Lower bounds from smaller clusters, for a negative biexciton with hole masses 5 and 1 and electron masses 10, 10 and 1

Five point charges move in continuous three-dimensional space, with H = Σ pᵢ²/2mᵢ + Σᵢ<ⱼ qᵢqⱼ/rᵢⱼ and ħ = 1. Particles 1 to 5 have charges −1, −1, +1, +1, −1 and masses 10, 10, 5, 1, 1. E is the bottom of the spectrum, at zero total momentum, with identical particles symmetric in space. Labels such as 13 name groups of particles. Bound E by splitting H.

Bounds are rounded outwards (lower ones down, upper ones up). Gaps, and percentages of them, come from the printed numbers.

If H is split into pieces, E is at least the sum of their ground energies. An attraction −g/r with kinetic energy νk²/2, where the momentum k is conjugate to the separation, has the ground energy −g²/(2ν). An isolated pair has ν = 1/mᵢ + 1/mⱼ:
attracting pairs | g | ν | energy alone
13, 23 | 1 | 0.3 | −5/3
14, 24 | 1 | 1.1 | −5/11
35 | 1 | 1.2 | −5/12
45 | 1 | 2 | −0.25

Drop the repulsions (12, 15, 25, 34) and divide each particle's kinetic energy equally among its attractions. Rounded down, the pairs get ν₁₃ = ν₂₃ = 0.1166; ν₁₄ = ν₂₄ = 0.3833; ν₃₅ = 17/30; ν₄₅ = 5/6, so E ≥ −½[2 × 1/0.1166 + 2 × 1/0.3833 + 1/(17/30) + 1/(5/6)] ≥ −12.6677. Better, particle 1 gives all to 13; 2 gives all to 23; 3 gives 0.5 to 13 and 0.5 to 23; 4 gives 0.5 to 14 and 0.5 to 24; 5 gives 0.5 to 35 and 0.5 to 45. Then ν₁₃ = ν₂₃ = 0.2; ν₁₄ = ν₂₄ = ν₃₅ = ν₄₅ = 0.5, and E ≥ −½[2 × 1/0.2 + 4 × 1/0.5] = −9.0000.

At zero total momentum p₁ can be eliminated, and any combination Σcₙpₙ with cⱼ − cᵢ = 1 (and c₁ = 0) is conjugate to the separation of i and j. A semidefinite program picks
k₁₃ = 0.6p₂ + p₃ + 0.399p₄ + 0.525p₅, ν₁₃ = 0.251
k₁₄ = 0.13p₂ + 0.086p₃ + p₄ + 0.229p₅, ν₁₄ = 0.541
k₂₃ = −0.6p₂ + 0.4p₃ − 0.201p₄ − 0.075p₅, ν₂₃ = 0.251
k₂₄ = −0.13p₂ − 0.043p₃ + 0.87p₄ + 0.099p₅, ν₂₄ = 0.541
k₃₅ = −0.059p₃ + 0.082p₄ + 0.941p₅, ν₃₅ = 0.714
k₄₅ = 0.012p₃ − 0.336p₄ + 0.664p₅, ν₄₅ = 0.82
To three decimals, Σνk² is 0.199p₂² + 0.299p₃² + 1.098p₄² + 1.098p₅² + 0.199p₂·p₃ + 0.199p₂·p₄ + 0.199p₂·p₅ + 0.199p₃·p₄ + 0.199p₃·p₅ + 0.198p₄·p₅, and twice the kinetic energy is 0.2p₂² + 0.3p₃² + 1.1p₄² + 1.1p₅² + 0.2p₂·p₃ + 0.2p₂·p₄ + 0.2p₂·p₅ + 0.2p₃·p₄ + 0.2p₃·p₅ + 0.2p₄·p₅. Unrounded, the latter minus the former is positive semidefinite. So E ≥ −½[2 × 1/0.251 + 2 × 1/0.541 + 1/0.714 + 1/0.82] ≥ −7.1426.

A triple can also keep part of a repulsion. Each takes a positive part of the kinetic form, which fixes its three ν (rounded here, with their shares of the isolated values; the rest of each is spent in triples that lack that pair). Its energy is at least inf (hφ)/φ for its Hamiltonian h and any φ > 0 (Barta). Here log φ is a polynomial of 255 terms in compactified distances, and Bernstein expansions verify the infimum. With optimized shares:
134 (and likewise 234): potential −0.22/r₁₃ − 0.48/r₁₄ + 0.48/r₃₄, with ν₁₃ = 0.06763 (23%), ν₁₄ = 0.32168 (29%), ν₃₄ = 0.09432 (7.9%). Its pair 14 alone would have −0.3581, and the triple is above −0.36461.
123: potential −0.64/r₁₃ − 0.64/r₂₃ + 0.76/r₁₂, with ν₁₃ = 0.1884 (63%), ν₂₃ = 0.1884 (63%), ν₁₂ = 0.0077 (3.9%). Its pair 13 alone would have −1.087, and the triple is above −1.09342.
135 (and likewise 235): potential −0.14/r₁₃ − 0.485/r₃₅ + 0.48/r₁₅, with ν₁₃ = 0.04002 (13%), ν₃₅ = 0.48032 (40%), ν₁₅ = 0.24305 (22%). Its pair 13 alone would have −0.2449, and the triple is above −0.25064.
124: potential −0.2/r₁₄ − 0.2/r₂₄ + 0.24/r₁₂, with ν₁₄ = 0.1821 (17%), ν₂₄ = 0.1821 (17%), ν₁₂ < 0.0001. Its pair 14 alone would have −0.1098, and the triple is above −0.11366.
145 (and likewise 245): potential −0.32/r₁₄ − 0.485/r₄₅ + 0.52/r₁₅, with ν₁₄ = 0.2603 (24%), ν₄₅ = 0.5980 (30%), ν₁₅ = 0.0692 (6.3%). Its pair 14 alone would have −0.1967, and the triple is above −0.19741.
345: potential −0.03/r₃₅ − 0.03/r₄₅ + 0.04/r₃₄, with ν₃₅ = 0.04085 (3.4%), ν₄₅ = 0.04085 (2.0%), ν₃₄ < 0.00001. Its pair 35 alone would have −0.01102, and the triple is above −0.01105.
So E ≥ −2 × 0.36461 − 1.09342 − 2 × 0.25064 − 0.11366 − 2 × 0.19741 − 0.01105 ≥ −2.8435.

From above, 300 correlated Gaussians give E ≤ −2.2247, in ball arithmetic. Relative to that energy:
pieces | E ≥ | gap | seconds
pairs, equal shares | −12.6677 | 469% | –
pairs, tuned shares | −9.0000 | 305% | –
pairs, mixed momenta | −7.1426 | 221% | 0.04
triples | −2.8435 | 28% | 110
Thus −2.8435 ≤ E ≤ −2.2247, from the row for triples. Triples close 87% of the gap that pairs leave.

The rest is uncertified. The triples' own trial energies add up to −2.8090, so up to about 5.6% of their gap comes from bounding them, and the rest from the splitting. With the repulsions dropped, the best triples would give about −6.90. In the Gaussian state the repulsion is 1.15 (12), 0.0105 (15, 25) and 0.721 (34), or 38% of the pairs' gap of 4.9179. Each triple's mean in that state exceeds its bound. The last column is the loss, relative to |E|, of the best splitting without that triple and its copies.
triple | mean | excess, over all copies | loss without it
134 (×2) | −0.26109 | 0.20704 | 25%
123 | −1.04426 | 0.04916 | 61%
135 (×2) | −0.19682 | 0.10764 | 14%
124 | 0.02351 | 0.13717 | 5.8%
145 (×2) | −0.15839 | 0.07804 | 19%
345 | 0.02854 | 0.03959 | under 0.5%

The relaxations' optimal ⟨1/r⟩, beside the Gaussian state's:
pairs | coupling | pairs' optimum | triples' optimum | Gaussians
12 | +1 | dropped | 0.26 | 1.15
13, 23 | −1 | 3.98 | 1.9 | 2.34
14, 24 | −1 | 1.85 | 0.72 | 0.824
15, 25 | +1 | dropped | not resolved | 0.00523
34 | +1 | dropped | 0.071 | 0.721
35 | −1 | 1.40 | 0.46 | 0.00523
45 | −1 | 1.22 | 0.34 | 0.00523